Ising triangular-lattice fragment of six spins with a mode that stretches two bonds

With Pauli matrices X, Y, Z, and no cut-off on the quanta, whose energy is the unit,
H = h + a†a + gV(a + a†), g = 0.6,
h = 0.5(X₁ + X₂ + X₃ + X₄ + X₅ + X₆) − 0.25(Z₁Z₂ + Z₂Z₃ + Z₃Z₄ + Z₃Z₅ + Z₄Z₅ + Z₄Z₆),
V = Z₂Z₃ + Z₄Z₅.
Enclose the lowest energy E.

Bounds are rounded outwards (lower ones down, upper ones up). Gaps come from the printed numbers.

h has the lowest level −3.2154. With |A|² = A†A, dropping |a + gV|² leaves h − 0.36V² ≥ −4.174, where
V² = 2 + 2Z₂Z₃Z₄Z₅.
The bound ignores the commutators
C = [h, V] = −i(Y₂Z₃ + Z₂Y₃ + Y₄Z₅ + Z₄Y₅),
D = [V, C] = −2(X₂ + X₃ + X₄ + X₅),
C†C = 4 + 2(X₂X₃ + X₄X₅) + 2(Y₂Z₃Y₄Z₅ + Y₂Z₃Z₄Y₅ + Z₂Y₃Y₄Z₅ + Z₂Y₃Z₄Y₅).

Eigenstates have ⟨[H, Va]⟩ = ⟨(C − V)a − gV²⟩ = 0. Adding cg times this and its adjoint turns the square into |a + g(1 − c)V − gcC|², and leaves h − g²[(1 + c²)V² − c(1 − c)D + c²C†C]. Its lowest level, a lower bound on E for any c, is at least −4.088 at c = 0.05, −4.032 at 0.1, −4.006 at 0.15, −4.009 at 0.2 and −4.041 at 0.25 (near the best of eleven values tried, 10 ms in all). For c = 0.15 the operator is
h − 0.3681V² + 0.0459D − 0.0081C†C = −0.7686 + 0.5(X₁ + X₆) + 0.4082(X₂ + X₃ + X₄ + X₅) − 0.25(Z₁Z₂ + Z₂Z₃ + Z₃Z₄ + Z₃Z₅ + Z₄Z₅ + Z₄Z₆) − 0.0162(X₂X₃ + X₄X₅) − 0.0162(Y₂Z₃Y₄Z₅ + Y₂Z₃Z₄Y₅ + Z₂Y₃Y₄Z₅ + Z₂Y₃Z₄Y₅) − 0.7362Z₂Z₃Z₄Z₅.

The adiabatic bound works with the coordinate q = (a + a†)/2 instead. The zero-point energy of an oscillator of frequency κ gives a†a ≥ (1 − κ²)q² − (1 − κ)/2, and what is left can be minimized at each q. The lowest level of h + 1.2qV is concave in q, so it lies above its chords, and its slope is at most 2.4 in size. At q = −1.4, −1.2, …, 1.4 it is at least −5.744, −5.301, −4.869, −4.453, −4.063, −3.711, −3.419, −3.216, −3.127, −3.161, −3.308, −3.546, −3.85, −4.201, −4.583. With κ = 0.2 the worst piece is −2.709 + 2.16q + 0.96q² − 0.4, at q ≈ −1.125, so E ≥ −4.324. A finer and wider grid gives −4.323 at κ = 0.2, and a coherent state at q = −1.1 gives E ≤ −3.872.

Ritz gives −3.571 with 1 quantum, −3.761 with 2, −3.899 with 4 and −3.919620 with 8. From below, E ≥ x if every 64×64 pivot Fₙ = h + n − x − (n + 1)g²VFₙ₊₁⁻¹V is positive, where a completed square shows Fₙ ≥ n/2 for large n. With that and Ritz at 20 quanta, E is in [−3.9196647, −3.9196646] (80 ms). Relative to the shift from h's level (≈ 0.704) the gaps are 36% (square), 12% (commutator) and 57% (adiabatic).

uncertified means | h | V² | D | C†C
lowest level at c = 0 | −3.07 | 3.06 | 5.66 | 5.18
at c = 0.15 | −2.95 | 3.32 | 4.52 | 5.08
Ritz state, with ⟨a†a⟩ ≈ 1.0 | −2.78 | 3.46 | 3.51 | 6.05

As g varies, with the lower bounds on the left:
g | square | commutator (c) | adiabatic (κ) | E | coherent state
0.15 | −3.266 | −3.249 (0.2) | −3.337 (0.85) | [−3.240, −3.239] | −3.225
0.3 | −3.426 | −3.361 (0.2) | −3.524 (0.65) | [−3.323, −3.322] | −3.268
0.45 | −3.717 | −3.587 (0.2) | −3.826 (0.35) | [−3.514, −3.513] | −3.435
0.6 | −4.174 | −4.006 (0.15) | −4.323 (0.2) | [−3.920, −3.919] | −3.872
0.9 | −5.697 | −5.567 (0.1) | −5.988 (0.1) | [−5.517, −5.516] | −5.504
1.2 | −8.070 | −7.996 (0.05) | −8.453 (0.05) | [−7.967, −7.966] | −7.962